A Landau-level droplet of ten bosons at L = 40 with Gaussian repulsion: bounds from smaller clusters

Ten bosons in the plane are restricted to one Landau level, with orbitals of angular momentum 0, 1, 2, … and total angular momentum L = 40, which leaves 16,928 states. A pair of relative angular momentum m (even) has the energy V_m = (1/2)^m, as for a Gaussian potential in the lowest level. Bound the least interaction energy E.

Bounds are rounded outwards (lower ones down, upper ones up), the certificate's constant down, and the first term of each S(x) up. Gaps come from the printed numbers.

The energy is Σ V_m n_m, where n_m ≥ 0 is the mean number of pairs with that m, so conditions on the n_m bound it from below. The m of the 45 pairs sum to 10/2 times the part of L that isn't in the centre of mass, so Σ m n_m ≤ 10·40/2 = 200, a mean m ≤ 40/9. The optimum, on the convex hull of V_m, is n₄ = 35 and n₆ = 10, with V₄ = 1/16 and V₆ = 1/64, so E ≥ 35·(1/16) + 10·(1/64) → 2.34.

The guiding-centre structure factor at wave number √x is a mean square. Averaged over directions, that says S(x) = 5 exp(x/2) + Σ n_m L_m(x) ≥ 0, with Laguerre's L_m. With the first term rounded up, that optimum has S(0.8) ≈ 7.46 + 35·(−0.604) + 10·(−0.467) ≈ −18.4. Imposing it at 19 points up to x = 5 gives 8.50, at n₀ ≈ 2.98, n₂ ≈ 20.28, n₄ ≈ 6.56, n₈ ≈ 9.29 and n₁₀ ≈ 5.89 (rounded afterwards). The rounded certificate is V_m ≥ 0.5201 − 0.055 m + 0.439 L_m(0.8) + 0.0175 L_m(2) + 0.0227 L_m(2.5) for m = 0, 2, …, 40, so E ≥ 45·0.5201 − 0.055·200 − 0.439·7.46 − 0.0175·13.6 − 0.0227·17.46 ≥ 8.49. The unrounded certificate, which isn't printed, proves the stronger 8.50.

Clusters give another bound. Let e_k(M) be the least energy of k particles with angular momentum M. Any k of the ten have the same energy per pair as the whole, and a mean internal M ≤ 40(k − 1)/9, so the lower convex hull of e_k over all M ≤ 40 bounds that energy. Only M near the mean are listed, but the hull also takes in the others, bounded by diagonalization or by the hull for k − 1.
k = 3, mean M ≤ 80/9: for M = 4 to 13, e₃ ≥ 1.3125, 1.1367, 0.5093, 0.5093, 0.4545, 0.2174, 0.2174, 0.2174, 0.0867, 0.0867. The hull rests on M = 6 and 9, so E ≥ (45/3)·[(1/27)·0.5093 + (26/27)·0.2174] ≥ 3.42.
k = 4, mean M ≤ 40/3: for M = 9 to 18, e₄ ≥ 1.6146, 1.5104, 1.3657, 0.7952, 0.7952, 0.7543, 0.6461, 0.4483, 0.4483, 0.425. The hull rests on M = 12 and 16, so E ≥ (45/6)·[(2/3)·0.7952 + (1/3)·0.4483] ≥ 5.09.
k = 5, mean M ≤ 160/9: for M = 13 to 22, e₅ ≥ 2.5401, 2.3853, 1.9481, 1.891, 1.864, 1.753, 1.6504, 1.1015, 1.1015, 1.067. The hull rests on M = 15 and 20, so E ≥ (45/10)·[(4/9)·1.9481 + (5/9)·1.1015] ≥ 6.64.

From above, the best single configuration, in the orbitals 0² 5⁸ (exponents are occupations), has n₀, n₂, …, n₁₄ ≈ 8.89, 13.83, 8.28, 3.28, 3.83, 6.89, 0, 0 and, from all its unrounded n_m, E ≤ 12.94. Diagonalization gives 5.32, 15.33, 7.83, 5.99, 4.58, 3.64, 1.76, 0.47 and E ≤ 9.76.
bound | largest matrix | E ≥ | gap/9.76 | time
pairs | 1 | 2.34 | 76% | –
pairs and S(x) | 1 | 8.50 | 13% | 10 ms
k = 3 | 21 | 3.42 | 65% | 9 ms
k = 4 | 108 | 5.09 | 48% | 20 ms
k = 5 | 333 | 6.64 | 32% | 70 ms

For L = 37 to 42, the best of these methods, rerun at each L, put E in [9.32, 10.71], [9.05, 10.40], [8.77, 10.23], [8.50, 9.76], [8.23, 9.76], [8.00, 9.33].